Relaxation rate of a birth–death process with saturating self-activation

A count n = 0, 1, 2, … rises by one at rate b(n) = 6 + 16n/(n + 1) (inflow + saturating self-activation) and falls by one at rate d(n) = 0.02n(n − 1)(n − 2) + 0.5n(n + 5) (three-body loss + recombination with an excess partner). Bound the generator's gap Δ, with no cut-off on n.

Bounds are rounded outwards (lower ones down, upper ones up), and the constant B in Hardy's inequality is rounded up. Percentages come from the printed bounds.

For any observable f, the differences f(n+1) − f(n) decay under a tridiagonal matrix whose row n is −d(n), a(n) = b(n) + d(n+1), −b(n+1). Constants drop out, so its lowest level is Δ. A positive trial vector with successive ratios v(n) gives Chen's Barta-type bound Δ ≥ inf κ(n), κ = a(n) − d(n)/v(n−1) − b(n+1)v(n).
With v = 1, κ = (3n⁴ + 56n³ + 297n² + 544n − 500)/[50(n + 1)(n + 2)], and runs −5, 4/3, 284/75, 5.56, 539/75, 8.82, …. Its least value is at n = 0, and gives no bound.

From π(n+1)/π(n) = b(n)/d(n+1), the equilibrium π runs 0.040, 0.080, 0.159, 0.219, 0.213, 0.153, 0.084, 0.036, 0.012, 0.0034, …, with median 4. Hardy's inequality gives Δ ≥ 1/(4B), where B is the largest product of a tail's probability and the resistance Σ1/(πb) between it and the median. From the unrounded π, the largest on each side are 0.0398 × 5.71 for n ≤ 0 and 0.136 × 0.587 for n ≥ 6. So Δ ≥ 1/(4 × 0.228) ≥ 1.09.

To force κ ≥ x, take p(n) = b(n+1)v(n) from the pivots p(n) = a(n) − x − b(n)d(n)/p(n−1):
n | b | d | a | p at x = 3.9, rounded down | at 4.1, up
0 | 6 | 0 | 9 | 5.1 | 4.9
1 | 14 | 3 | 21 | 8.86 | 8.33
2 | 50/3 | 7 | 2159/75 | 11.7 | 10.7
3 | 18 | 12.12 | 36.48 | 13.9 | 12
4 | 18.8 | 18.48 | 45 | 16.1 | 12
5 | 58/3 | 26.2 | 821/15 | 19.3 | 8.43
6 | 138/7 | 35.4 | 2307/35 | 25.8 | −20.9
7 | 20 | 46.2 | 78.72 | – | –
As p(6) ≥ b(7), continue with v = 1. Then κ(7 + j) − 3.9 ≥ (3j⁴ + 140j³ + 2160j² + 13735j + 30232)/[50(j + 8)(j + 9)] ≥ 0, so Δ ≥ 3.9. The pivot −20.9 shows that a finite block has a level at or below 4.1, so Δ ≤ 4.1.

The same two tests, with x optimized:
pivots kept | tail v | Δ ≥ | Δ ≤ | width over the best upper bound | seconds
2 | 1 | none | 6.17 | – | 0.1
3 | 1 | 1.91 | 5.16 | 81% | 0.1
5 | 1 | 3.66 | 4.34 | 17% | 0.1
7 | 1 | 3.976 | 4.063 | 2.2% | 0.1
9 | 1 | 4.0039 | 4.0099 | 0.15% | 0.1
10 | 1 | 4.00505 | 4.00623 | 0.029% | 0.1
12 | 1 | 4.00529 | 4.00532 | <0.001% | 0.1

So 4.00529 ≤ Δ ≤ 4.00532, a width of under 0.001% of the upper bound. Hardy reaches 27% of that bound. The test function n has ⟨b⟩/Var n ≈ 17.6/3.14, about 1.40 times that bound (uncertified).